A Delsarte–Yudin test of an eigenspace embedding of the Taylor graph of Conway's group Co3 as a ground state of 1/r² on S²²

N = 552 classical particles lie on the unit sphere in ℝ²³, and r is the chord between two. The energy E sums 1/r² over all 152076 pairs, and E₀ is its minimum. The candidate is the vertices of the Taylor graph of Conway's group Co3, which is distance-regular with intersection array {275, 112, 1; 1, 112, 275}, projected on the eigenspace 55 of its adjacency matrix and normalized.

Bounds are rounded outwards (lower ones down, upper ones up).

A vertex has 275, 275, 1 others at graph distances 1, 2, 3. The eigenvalue equation for the inner products t_i at distance i reads 275t₁ = 55, 1 + 162t₁ + 112t₂ = 55t₁, 112t₁ + 162t₂ + t₃ = 55t₂, so they are 1/5, −1/5, −1. Their squares sum to 24 over all vertices, which confirms the dimension 552/24 = 23.

With t = x·y = 1 − r²/2, a pair has f(t) = 1/(2 − 2t). The zonal polynomials of S²² are P₁ = t, P₂ = (23t² − 1)/22, P₃ = (25t³ − 3t)/22, P₄ = (225t⁴ − 50t² + 1)/176, P₅ = (261t⁵ − 90t³ + 5t)/176, P₆ = (8091t⁶ − 3915t⁴ + 405t² − 5)/4576, … Decimals are calculated from unrounded values, and then rounded.
t | partners n | f | P₂ | P₃ | P₄ | P₅
−1 | 1 | 1/4 | 1 | −1 | 1 | −1
−1/5 | 275 | 5/12 | −1/275 | 1/55 | −1/275 | −71/34375
1/5 | 275 | 5/8 | −1/275 | −1/55 | −1/275 | 71/34375
So E/N = ½ Σ n f = 6881/48. The candidate's structure factors S_k = 1 + Σ n P_k are S₁ = 0, S₂ = 0, S₃ = 0, S₄ = 0, S₅ = 0, S₆ = 21576/8125, so it's a 5-design. Any configuration's S_k are sums of squares, and for h = Σ c_k P_k,
2E/N = 552c₀ − h(1) + Σ n (f − h) + Σ_(k≥1) c_k S_k.
A bound needs h ≤ f and c₁, c₂, … ≥ 0.

Equality needs h to touch f at each of the candidate's values of t, tangentially except at −1. That takes degree 4, which the design's strength covers. The divided differences of f at −1, −1/5, −1/5, 1/5, 1/5 are
order 0: 1/4, 5/12, 5/12, 5/8, 5/8
order 1: 5/24, 25/72, 25/48, 25/32
order 2: 25/144, 125/288, 125/192
order 3: 125/576, 625/1152
order 4: 625/2304
Newton's products expand as
t + 1 = 1 + P₁
(t + 1)(t + 1/5) = 28/115 + (6/5) P₁ + (22/23) P₂
(t + 1)(t + 1/5)² = 58/575 + (14/25) P₁ + (154/115) P₂ + (22/25) P₃
(t + 1)(t + 1/5)²(t − 1/5) = 12/2875 + (12/125) P₁ + (1892/5175) P₂ + (132/125) P₃ + (176/225) P₄
So h = 6937/13248 + (325/576) P₁ + (66275/119232) P₂ + (275/576) P₃ + (275/1296) P₄. The slack f − h = (625/2304)(t + 1)(t + 1/5)²(t − 1/5)²/(1 − t) is nonnegative on [−1, 1).

Hence E₀/N ≥ (552c₀ − h(1))/2 = (552 × 6937/13248 − 7/3)/2. Both slack sums vanish exactly on the candidate, so it is a ground state, and 143.35416 ≤ E₀/N ≤ 143.35417. Newton's products have no negative coefficient on P₁, P₂, …, so the proof works for every f with nonnegative derivatives: the candidate is universally optimal in Cohn and Kumar's sense.

Lower degrees give 137.5 (degree 1, contacts at −0.002), 140.4 (degree 2, contacts at −1, 0.04) and 143.23 (degree 3, contacts at −0.226, 0.184).